A local energy with a node for a quadratic-plus-quartic potential in three dimensions

(a) A particle in three dimensions has H = −∇² + V with V = r⁴/2 + r²/4 (ħ²/2m = 1). E₀ < E₁ < … are its levels with angular momentum ℓ = 2. Bound the excited level E₁.
(b) As in (a), with V = r⁴/2 + r².
(c) As in (a), with V = r⁴/2 + 2r².

Bounds are rounded outwards (lower ones down, upper ones up). Gaps and percentages come from the rounded numbers as printed.

(a) Writing ψ = r²Yf(r), with Y a spherical harmonic, makes f a radial function in 7 dimensions, with ∇²f = f″ + 6f′/r and weight r⁶.

Let ξ = P exp(−∫W dr) have one node. States that vanish at ξ's node form a subspace of codimension one, on which Barta's argument works on each side, so E₁ ≥ inf U with U = Hξ/ξ = V + div W − W² + (2WP′ − ∇²P)/P and div W = W′ + 6W/r. W is chosen to cancel the pole, and primes mean d/dr.

Take P = r² − 2 and W = 7r/4. Then
  2WP′ − ∇²P = 7r² − 14 = 7(r² − 2)
  V + div W − W² = r⁴/2 − 45r²/16 + 49/4
  U = r⁴/2 − 45r²/16 + 77/4
  U − 61/4 = r⁴/2 − 45r²/16 + 4 = (1/2)(r² − 45/16)² + 23/512 ≥ 0
so E₁ ≥ 61/4 = 15.25.

Upper bound. The eigenvalues of H on any two-dimensional subspace, its Ritz values, lie above E₀ and E₁ in turn. Take φ = √r·e^(−r²) and the orthogonal χ = (r² − 2)φ. Matrix elements are taken as (g, Hh) = ∫(g′h′ + Vgh). Averaging over the normalized φ², ⟨rⁿ⁺²⟩/⟨rⁿ⟩ = (n + 8)/4, so ⟨1/r²⟩ = 2/3, ⟨r²⟩ = 2, ⟨r⁴⟩ = 5, ⟨r⁶⟩ = 15 and ⟨r⁸⟩ = 105/2. Then
  (φ, Hφ) = ⟨r⁴/2 + 17r²/4 − 2 + 1/(4r²)⟩ = 5/2 + 17/2 − 2 + 1/6 = 55/6
  (φ, Hχ) = ⟨r⁶/2 + 13r⁴/4 − 29r²/2 + 21/4 − 1/(2r²)⟩ = 15/2 + 65/4 − 29 + 21/4 − 1/3 = −1/3
  (χ, Hχ) = ⟨r⁸/2 + 9r⁶/4 − 25r⁴ + 189r²/4 − 13 + 1/r²⟩ = 105/4 + 135/4 − 125 + 189/2 − 13 + 2/3 = 103/6
  ‖χ‖² = ⟨r⁴ − 4r² + 4⟩ = 5 − 8 + 4 = 1
The Ritz values solve (E − 55/6)(E − 103/6) = 1/9, so E₀ ≤ 79/6 − √(4² + 1/9) = 79/6 − √145/3 < 9.16 and E₁ ≤ 79/6 + √(4² + 1/9) = 79/6 + √145/3 < 17.19.

So 15.25 ≤ E₁ ≤ 17.19, a gap of 24% of the spacing E₁ − E₀ (7.93). Numerically (uncertified) E₁ ≈ 17.067. On the same scale the lower bound misses it by 23%, and the upper by 1.6%.

(b) Take P = r² − 5/3 and W = 21r/10. Then
  2WP′ − ∇²P = 42r²/5 − 14 = (42/5)(r² − 5/3)
  V + div W − W² = r⁴/2 − 341r²/100 + 147/10
  U = r⁴/2 − 341r²/100 + 231/10
  U − 69/4 = r⁴/2 − 341r²/100 + 117/20 = (1/2)(r² − 341/100)² + 719/20000 ≥ 0
so E₁ ≥ 69/4 = 17.25.

Upper bound. Take φ = e^(−r²) and the orthogonal χ = (r² − 7/4)φ. Averaging over the normalized φ², ⟨rⁿ⁺²⟩/⟨rⁿ⟩ = (n + 7)/4, so ⟨r²⟩ = 7/4, ⟨r⁴⟩ = 63/16, ⟨r⁶⟩ = 693/64 and ⟨r⁸⟩ = 9009/256. Then
  (φ, Hφ) = ⟨r⁴/2 + 5r²⟩ = 63/32 + 35/4 = 343/32
  (φ, Hχ) = ⟨r⁶/2 + 33r⁴/8 − 51r²/4⟩ = 693/128 + 2079/128 − 357/16 = −21/32
  (χ, Hχ) = ⟨r⁸/2 + 13r⁶/4 − 767r⁴/32 + 533r²/16⟩ = 9009/512 + 9009/256 − 48321/512 + 3731/64 = 4277/256
  ‖χ‖² = ⟨r⁴ − 7r²/2 + 49/16⟩ = 63/16 − 49/8 + 49/16 = 7/8
The Ritz values solve (E − 343/32)(E − 611/32) = 63/128, so E₀ ≤ 477/32 − √((67/16)² + 63/128) < 10.67 and E₁ ≤ 477/32 + √((67/16)² + 63/128) < 19.16.

So 17.25 ≤ E₁ ≤ 19.16, a gap of 23% of the spacing E₁ − E₀ (8.40). Numerically (uncertified) E₁ ≈ 19.036. On the same scale the lower bound misses it by 21%, and the upper by 1.5%.

(c) Take P = r² − 7/4 and W = 2r. Then
  2WP′ − ∇²P = 8r² − 14 = 8(r² − 7/4)
  V + div W − W² = r⁴/2 − 2r² + 14
  U = r⁴/2 − 2r² + 22
  U − 20 = r⁴/2 − 2r² + 2 = (1/2)(r² − 2)² ≥ 0
so E₁ ≥ 20.

Upper bound. Take φ = √r·e^(−5r²/4) and the orthogonal χ = (r² − 8/5)φ. Averaging over the normalized φ², ⟨rⁿ⁺²⟩/⟨rⁿ⟩ = (n + 8)/5, so ⟨1/r²⟩ = 5/6, ⟨r²⟩ = 8/5, ⟨r⁴⟩ = 16/5, ⟨r⁶⟩ = 192/25 and ⟨r⁸⟩ = 2688/125. Then
  (φ, Hφ) = ⟨r⁴/2 + 33r²/4 − 5/2 + 1/(4r²)⟩ = 8/5 + 66/5 − 5/2 + 5/24 = 1501/120
  (φ, Hχ) = ⟨r⁶/2 + 149r⁴/20 − 207r²/10 + 21/4 − 2/(5r²)⟩ = 96/25 + 596/25 − 828/25 + 21/4 − 1/3 = −157/300
  (χ, Hχ) = ⟨r⁸/2 + 133r⁶/20 − 1881r⁴/50 + 5137r²/100 − 52/5 + 16/(25r²)⟩ = 1344/125 + 6384/125 − 15048/125 + 10274/125 − 52/5 + 8/15 = 5162/375
  ‖χ‖² = ⟨r⁴ − 16r²/5 + 64/25⟩ = 16/5 − 128/25 + 64/25 = 16/25
The Ritz values solve (E − 1501/120)(E − 2581/120) = 24649/57600, so E₀ ≤ 2041/120 − √((9/2)² + 24649/57600) < 12.47 and E₁ ≤ 2041/120 + √((9/2)² + 24649/57600) < 21.56.

So 20.00 ≤ E₁ ≤ 21.56, a gap of 17% of the spacing E₁ − E₀ (9.05). Numerically (uncertified) E₁ ≈ 21.492. On the same scale the lower bound misses it by 16%, and the upper by 0.75%.